Sum-rule bounds on the Van Vleck susceptibility of GeCl₂

GeCl₂ lies in the yz plane, with z pointing from Ge along the bisector of its two equal bonds. It has Ge–Cl = 2.21 Å and ∠ClGeCl = 101°. Ĥ is the Coulomb Hamiltonian of 8 electrons (58 more are frozen) in 8 orbitals: 5b₁² 3a₂² 10b₂² 15a₁² of Hartree–Fock (RHF) in aug-cc-pVDZ, and the 4 virtual combinations spanning their coupled response to a magnetic field along z. Its rounded integrals define a finite-basis problem, not the continuum one. Energies are in Eh, with totals counted from E(RHF) = −2994.440 Eh. The Fock levels are 5b₁ −0.488 (91% on Cl), 3a₂ −0.462 (100% on Cl), 10b₂ −0.451 (100% on Cl), 15a₁ −0.392 (53% on Ge), v₁ 0.330, v₂ 0.380, v₃ 0.394 and v₄ 0.456. Percentages are uncertified weights of orbitals on sets of like atoms and, below, of vectors in excitations i → a of the RHF determinant (only the largest are listed).

ψ is the lowest of 468 ¹A₁ states (in C₂v). An excited state n, at ω above it, has strength s = |⟨n|L_z|ψ⟩|², with the electrons' angular momentum taken about the centre of nuclear charge. Bound ξ_zz = ½Σs/ω in atomic units, from the sums m_k = Σsωᵏ, which are expectation values in ψ, and a sharp floor under ω. Bounds are rounded outwards. Widths are taken from the printed bounds; other table entries, intermediate steps and diagnostics use unrounded values.

L_z takes ψ into 432 excited ¹A₂ states, as 35% 3a₂ → v₂, 30% 5b₁ → v₄ and 22% 10b₂ → v₁. The lowest (83% 10b₂ → v₁) has ω ≥ Δ = 0.536. Both ψ and Δ come from an untimed diagonalization, and are then verified. The sums are m₀ = 30.5119, m₁ = 19.7929, m₂ = 12.9003 and m₃ = 8.45958. Putting every ω at Δ gives Unsöld's ξ_zz ≤ ½m₀/Δ = 15.256/0.536 ≈ 28.5. The mean is a₁ = m₁/m₀ = 0.64870, so by convexity ξ_zz ≥ 15.256/0.64870 ≈ 23.51. With the variance b₁² = m₂/m₀ − a₁² ≈ 0.00199, the worst case is a 2×2 matrix with elements a₁, b₁ and a* that has one level at Δ. That needs a* = 0.536 + 0.00199/(0.64870 − 0.536) ≈ 0.554, so ξ_zz ≤ 15.256/(0.64870 − 0.00199/0.5536) ≈ 23.65. From m₃ the true element is a₂ ≈ 0.8544, and 15.256/(0.64870 − 0.00199/0.8544) ≈ 23.602 is a lower bound again. In general the sums through m_2k fix k Lanczos steps, and ξ_zz = ½m₀/(a₁ − b₁²/(a₂ − b₂²/…)). As the derivatives of 1/ω alternate in sign, this is too low when cut off after a_k (Gauss), and too high when closed by the a* that puts a pole at Δ (Radau):
k | a_k | b_k | a* | ξ_zz ≥ | ≤ | width/middle
1 | 0.6487 | 0.04460 | 0.5536 | 23.51 | 23.65 | 0.59%
2 | 0.8544 | 0.2866 | 0.8090 | 23.602 | 23.614 | 0.051%
3 | 1.542 | 0.3286 | 0.6833 | 23.6081 | 23.6089 | 0.0034%

The 3 steps take 1 ms. At k = 2, Gauss puts the rounded strengths 29.25 at 0.639 and 1.26 at 0.864, and Radau 2.12 at 0.536, 28.25 at 0.655 and 0.15 at 1.121. The uncertified spectrum's main lines are 0.192 at 0.536 (83% 10b₂ → v₁), 26.9 at 0.635 (62% 3a₂ → v₂) and 3.38 at 0.761 (82% 5b₁ → v₄). Radau's pole at Δ gives 8.4% of its bound, but the real level only 0.76% of ξ_zz. The upper side has 47% of the unrounded slack.

For comparison, coupled Hartree–Fock with all electrons and all of aug-cc-pVDZ gives ξ_zz = 40.7 (uncertified).

Changing Ge–Cl from 2.21 Å, with new orbitals:
Ge–Cl | Δ | m₀ | a₁ | b₁ | ξ_zz at k = 1 | at k = 3
1.90 Å | 0.505 | 22.02 | 0.6328 | 0.0772 | [17.40, 17.71] | [17.6251, 17.6274]
2.60 Å | 0.546 | 44.20 | 0.6640 | 0.0382 | [33.28, 33.42] | [33.3827, 33.3840]
3.00 Å | 0.473 | 56.99 | 0.6385 | 0.0587 | [44.63, 45.13] | [45.0237, 45.0281]

So ξ_zz rises at each step from 1.90 Å to 3.00 Å.